Spectral gap of a quantum graph with 13 vertices and 17 wires

The wires are AB, CI, DE of length 1; AD, AJ, CH, DL, EF, EM, FH, FI, HI of length 2; BC, BK, CG, FG, GH of length 4. The Hamiltonian is −d²/dx², with ψ continuous and outgoing slopes that add up to zero at each vertex, so λ₁ = 0. Bound the gap λ₂. Which wire's length matters most?

Bounds are rounded outwards (lower ones down, upper ones up). Percentages and ratios come from the printed bounds.

Cutting AJ, BK, DL or EM disconnects the graph, so rearrangement compares it only with an interval of the same length 41 (Nicaise): λ₂ ≥ π²/1681 ≥ 0.00587.

From above, take ψ linear on each wire, with A = 7, B = 7, C = −3, D = 4, E = 2, F = −3, G = −6, H = −4, I = −4, J = 8, K = 11, L = 5, M = 2.

wire | ℓ | ∫ψ′² | ∫ψ | ∫ψ²
AB | 1 | 0 | 7 | 49
AD | 2 | 9/2 | 11 | 62
AJ | 2 | 1/2 | 15 | 338/3
BC | 4 | 25 | 8 | 148/3
BK | 4 | 4 | 36 | 988/3
CG | 4 | 9/4 | −18 | 84
CH | 2 | 1/2 | −7 | 74/3
CI | 1 | 1 | −7/2 | 37/3
DE | 1 | 4 | 3 | 28/3
DL | 2 | 1/2 | 9 | 122/3
EF | 2 | 25/2 | −1 | 14/3
EM | 2 | 0 | 4 | 8
FG | 4 | 9/4 | −18 | 84
FH | 2 | 1/2 | −7 | 74/3
FI | 2 | 1/2 | −7 | 74/3
GH | 4 | 1 | −20 | 304/3
HI | 2 | 0 | −8 | 32
all | 41 | 59 | 7/2 | 3158/3

With its mean removed, λ₂ ≤ 59/(3158/3 − (7/2)²/41) = 29028/517765 ≤ 0.05607.

On all such functions, ∫ψ′² − 0.054∫ψ² has the diagonal (1.91, 1.338, 1.802, 1.91, 1.91, 1.57, 0.534, 1.57, 1.91, 0.464, 0.178, 0.464, 0.464) and the off-diagonals −1.009 for ℓ = 1, −0.518 for ℓ = 2 and −0.286 for ℓ = 4. Of its pivots 1.91, 0.805, 1.70, 1.67, 1.30, 1.36, 0.424, 0.654, −1.90, 0.207, 0.034, 0.099, 0.138, one is negative, so these functions' gap exceeds 0.054. The rest of a general ψ vanishes at the vertices, adds its energy without a cross term, and costs at least π²/16. By Cauchy–Schwarz, 1/λ₂ ≤ 1/0.054 + 16/π², so λ₂ ≥ 0.04965. Dividing the wires into equal elements, the same two arguments give:

length | nodes | lower | upper | width/upper | time
1 | 37 | 0.05245 | 0.05274 | 0.55% | 2 ms
1/2 | 78 | 0.052493 | 0.052564 | 0.14% | 4 ms
1/4 | 160 | 0.052502 | 0.052521 | 0.036% | 20 ms
1/8 | 324 | 0.0525052 | 0.0525097 | 0.0086% | 80 ms

On a wire of length ℓ, a solution of energy k² is fixed by its end values, which allows an exact count. The number of levels below k² is Σ⌊kℓ/π⌋ plus the number of negative Gaussian pivots of the vertex matrix with diagonal Σ cot kℓ and off-diagonals −1/sin kℓ.

Here every kℓ is below π, so only the pivots count.

k | pivots, A to M | count
0.22914 | 8.34, 3.50, 7.39, 7.30, 5.69, 5.95, 1.81, 2.74, −9.14, 0.900, 0.116, 0.251, 0.0011 | 1
0.22915 | 8.34, 3.50, 7.39, 7.30, 5.69, 5.95, 1.81, 2.74, −9.14, 0.900, 0.116, 0.250, −0.0045 | 2

The count alone gives 0.0525051 ≤ λ₂ ≤ 0.0525098, and its lower bound is 8.9 times the first one. The elements' best lower and upper bounds are sharper, so in all 0.0525052 ≤ λ₂ ≤ 0.0525097.

Shortening a wire cannot lower λ₂. Here each in turn loses a length of 1/2.

wire | trial ψ at its vertices | new λ₂ ≥ | new λ₂ ≤ | change of midpoint
BC | 7, −3 | 0.055810 | 0.055811 | +6.3%
EF | 2, −3 | 0.055297 | 0.055298 | +5.3%
BK | 7, 11 | 0.055302 | 0.055303 | +5.3%
AD | 7, 4 | 0.054082 | 0.054083 | +3.0%
CG | −3, −6 | 0.053283 | 0.053284 | +1.5%
FG | −3, −6 | 0.053283 | 0.053284 | +1.5%
DE | 4, 2 | 0.054882 | 0.054883 | +4.5%
GH | −6, −4 | 0.053294 | 0.053295 | +1.5%
AJ | 7, 8 | 0.053762 | 0.053763 | +2.4%
CH | −3, −4 | 0.053026 | 0.053027 | +0.99%
CI | −3, −4 | 0.052917 | 0.052918 | +0.78%
DL | 4, 5 | 0.052927 | 0.052928 | +0.80%
FH | −3, −4 | 0.053027 | 0.053028 | +0.99%
FI | −3, −4 | 0.052819 | 0.052820 | +0.59%
AB | 7, 7 | 0.053607 | 0.053608 | +2.1%
EM | 2, 2 | 0.052592 | 0.052593 | +0.16%
HI | −4, −4 | 0.052948 | 0.052950 | +0.84%

Among these, the largest rise is 6.3%, for BC.